A two-dimensional donor with Rashba coupling, in a Zeeman field

In effective atomic units, H = ½p² + (σ_xp_y − σ_yp_x) − σ_z − 1/r, with Pauli matrices σ. Enclose E, the second level with J_z = L_z + σ_z/2 = 1/2, in the 2D continuum.

Bounds are rounded outwards (lower ones down, upper ones up), and each ε up to which W ≥ 0 is proved is rounded down. Gaps and percentages come from the printed numbers.

Without the attraction, H₀ has the lowest band ½p² − √(p_y² + p_x² + 1²). At its minimum the spin lies along the field, and the energy is E₀ = −1.

Giving 0.22p² to the attraction puts its second level in this sector, n = 3/2, at −(2/9)/0.44. Then the band of H₀ − 0.22p² starts at −1²/1.12 − 0.56·1²/2 = −821/700. Together, E ≥ −1.6780.

To prove E ≥ ε, show that H − ε has at most one negative eigenvalue. For a share t of the kinetic energy, write H − ε = [t(p² + λ²)/2 − 1/r] + W. The bracket is diagonal in the Sturmians, which are Coulomb functions with the common exponent λ and ⟨1/r⟩ = 1. Its entries are tλn − 1, with n = radial nodes + |m| + ½, so only the first few are negative. If W ≥ 0, then W ≥ WP(PWP)⁻¹PW for any projector P (Aronszajn), and with P on a few Sturmians that leaves a finite matrix.

Now P takes all Sturmians with n ≤ N. The upper bound is Rayleigh–Ritz's in the same shells, with its own λ, and both are checked in interval arithmetic.
N | functions | λ | t | lower | upper | gap/binding | seconds, given λ
3/2 | 3 | 1 | 0.51 | −1.53 | −1.22 | 0.74 | 0.009
5/2 | 5 | 1.3 | 0.37 | −1.429 | −1.405 | 0.057 | 0.009
9/2 | 9 | 1.3 | 0.368 | −1.41828 | −1.41776 | 0.0012 | 0.01
13/2 | 13 | 1.3 | 0.368 | −1.4181276 | −1.4181181 | 2.3e-5 | 0.01
19/2 | 19 | 1.5 | 0.3 | −1.418125808 | −1.418125795 | 3.1e-8 | 0.009
The binding energy obeys 0.418125795 ≤ E₀ − E ≤ 0.418125808, and relative gaps use its lower end. The earlier lower bound falls short of the best upper one by 62% (shared kinetic energy).

At N = 13/2 and λ = 1.3, a small t leaves more Sturmians with tλn < 1, and a large t makes W ≥ 0 fail sooner:
t | 1/(tλ) | W ≥ 0 is proved up to ε = | lower
0.04 | 19.2 | −1.0347 | none found
0.09 | 8.55 | −1.0806 | none found
0.2 | 3.85 | −1.1940 | −1.418148
0.368 | 2.09 | −1.4181 | −1.4181276
0.68 | 1.13 | −2.2971 | −2.298

The best Ritz function's moments (uncertified) are ⟨1/r⟩ ≈ 0.651, ⟨r⟩ ≈ 2.06, ⟨σ_xp_y − σ_yp_x⟩ ≈ −0.506 and ⟨σ_z⟩ ≈ 0.840. The weights of abs(m) = 0 and 1 are 0.9198 and 0.0802.

Other levels, bounded the same way:
sector | level | lower | upper | level − E ≥ | ≤
J_z = −1/2 | 1 | −2.46898 | −2.46895 | −1.05086 | −1.05082
J_z = 3/2 | 1 | −1.53869 | −1.53863 | −0.12057 | −0.12050
J_z = −3/2 | 1 | −1.34246 | −1.34245 | 0.07566 | 0.07568
J_z = 1/2 | 1 | −3.60568 | −3.60567 | −2.18756 | −2.18754

Varying a factor on the coupling:
factor | E₀ | binding at least | at most
0.3 | −1 | 0.23548 | 0.23549
0.7 | −1 | 0.30441 | 0.30442
1 | −1 | 0.41812 | 0.41813
1.4 | −1513/1225 | 0.47982 | 0.47983